The saturation field of a Heisenberg magnet on the infinite square lattice of linked tetrahedra

Site i has spin sᵢ and spin vector Sᵢ (ħ = 1), for which its name also stands. Letters name the sites of a cell, subscripts give the cell's coordinates, and H is the sum of h over all translations. When −BΣᵢ Sᵢᶻ is added, the fully polarized state is a ground state exactly when B ≥ B*. Enclose B* for
  (a) h = a₀₀·b₀₀ + b₀₀·c₀₀ + c₀₀·d₀₀ + a₀₀·d₀₀ + 2a₀₀·c₀₀ + 2b₀₀·d₀₀ + a₁₀·c₀₀ + b₀₁·d₀₀, with all spins 1/2
  (b) h = a₀₀·b₀₀ + b₀₀·c₀₀ + c₀₀·d₀₀ + a₀₀·d₀₀ + 2a₀₀·c₀₀ + 2b₀₀·d₀₀ + a₁₀·c₀₀ + b₀₁·d₀₀, with all spins 3/2
  (c) h = a₀₀·b₀₀ + b₀₀·c₀₀ + c₀₀·d₀₀ + a₀₀·d₀₀ + 3a₀₀·c₀₀ + 3b₀₀·d₀₀ + 2a₁₀·c₀₀ + 2b₀₁·d₀₀, with all spins 1/2
  (d) h = a₀₀·b₀₀ + b₀₀·c₀₀ + c₀₀·d₀₀ + a₀₀·d₀₀ + 2a₀₀·c₀₀ + 2b₀₀·d₀₀ + 2a₁₀·c₀₀ + 2b₀₁·d₀₀, with all spins 1/2

(a) Put nᵢ = sᵢ − Sᵢᶻ ≥ 0 and let J be the couplings. Counted from the polarized state, the energy is Σ Jnᵢnⱼ + Σ (B − Σⱼ Jsⱼ)nᵢ plus the transverse exchange. With |A|² = A†A, that exchange is the cross part of W/2, where
  W = |a₀₀⁺ + c₀₀⁺|² + |b₀₀⁺ + d₀₀⁺|² + |c₀₀⁺ + a₁₀⁺|² + |d₀₀⁺ + b₀₁⁺|² + |a₀₀⁺ + b₀₀⁺ + c₀₀⁺ + d₀₀⁺|² + translates.
The rest of W is Σ κᵢSᵢ⁻Sᵢ⁺, and Sᵢ⁻Sᵢ⁺ = nᵢ(2sᵢ + 1 − nᵢ) ≤ 2sᵢnᵢ. Both W and Σ Jnᵢnⱼ are nonnegative and can be dropped. So no number of flips lowers the energy once B ≥ Σⱼ Jsⱼ + κᵢsᵢ at every site:
site | Σⱼ Jsⱼ | κᵢ | field
a | 5/2 | 1 + 1 + 1 = 3 | 4
b | 5/2 | 1 + 1 + 1 = 3 | 4
c | 5/2 | 1 + 1 + 1 = 3 | 4
d | 5/2 | 1 + 1 + 1 = 3 | 4
So B* ≤ 4.

One magnon, made by Σ uᵢSᵢ⁻, lowers the energy if B < Σ Jsᵢsⱼ(uᵢ − uⱼ)²/Σ sᵢuᵢ². With u = (1, 0, −1, 0) in every cell,
  B* ≥ [1² + (3/4)·2²]/[1²] = 4. The bounds meet, so B* = 4.

(b) Now
  W = |a₀₀⁺ + c₀₀⁺|² + |b₀₀⁺ + d₀₀⁺|² + |c₀₀⁺ + a₁₀⁺|² + |d₀₀⁺ + b₀₁⁺|² + |a₀₀⁺ + b₀₀⁺ + c₀₀⁺ + d₀₀⁺|² + translates.
It is enough that B reach these fields:
site | Σⱼ Jsⱼ | κᵢ | field
a | 15/2 | 1 + 1 + 1 = 3 | 12
b | 15/2 | 1 + 1 + 1 = 3 | 12
c | 15/2 | 1 + 1 + 1 = 3 | 12
d | 15/2 | 1 + 1 + 1 = 3 | 12
So B* ≤ 12.

With u = (1, 0, −1, 0) in every cell,
  B* ≥ [9·1² + (27/4)·2²]/[3·1²] = 12. The bounds meet, so B* = 12.

(c) Now
  W = 2|a₀₀⁺ + c₀₀⁺|² + 2|b₀₀⁺ + d₀₀⁺|² + 2|c₀₀⁺ + a₁₀⁺|² + 2|d₀₀⁺ + b₀₁⁺|² + |a₀₀⁺ + b₀₀⁺ + c₀₀⁺ + d₀₀⁺|² + translates.
It is enough that B reach these fields:
site | Σⱼ Jsⱼ | κᵢ | field
a | 7/2 | 2 + 2 + 1 = 5 | 6
b | 7/2 | 2 + 2 + 1 = 5 | 6
c | 7/2 | 2 + 2 + 1 = 5 | 6
d | 7/2 | 2 + 2 + 1 = 5 | 6
So B* ≤ 6.

With u = (1, 0, −1, 0) in every cell,
  B* ≥ [1² + (5/4)·2²]/[1²] = 6. The bounds meet, so B* = 6.

(d) Now
  W = |a₀₀⁺ + c₀₀⁺|² + |b₀₀⁺ + d₀₀⁺|² + 2|c₀₀⁺ + a₁₀⁺|² + 2|d₀₀⁺ + b₀₁⁺|² + |a₀₀⁺ + b₀₀⁺ + c₀₀⁺ + d₀₀⁺|² + translates.
It is enough that B reach these fields:
site | Σⱼ Jsⱼ | κᵢ | field
a | 3 | 1 + 2 + 1 = 4 | 5
b | 3 | 1 + 2 + 1 = 4 | 5
c | 3 | 1 + 2 + 1 = 4 | 5
d | 3 | 1 + 2 + 1 = 4 | 5
So B* ≤ 5.

With u = (1, 0, −1, 0) in every cell,
  B* ≥ [1² + 2²]/[1²] = 5. The bounds meet, so B* = 5.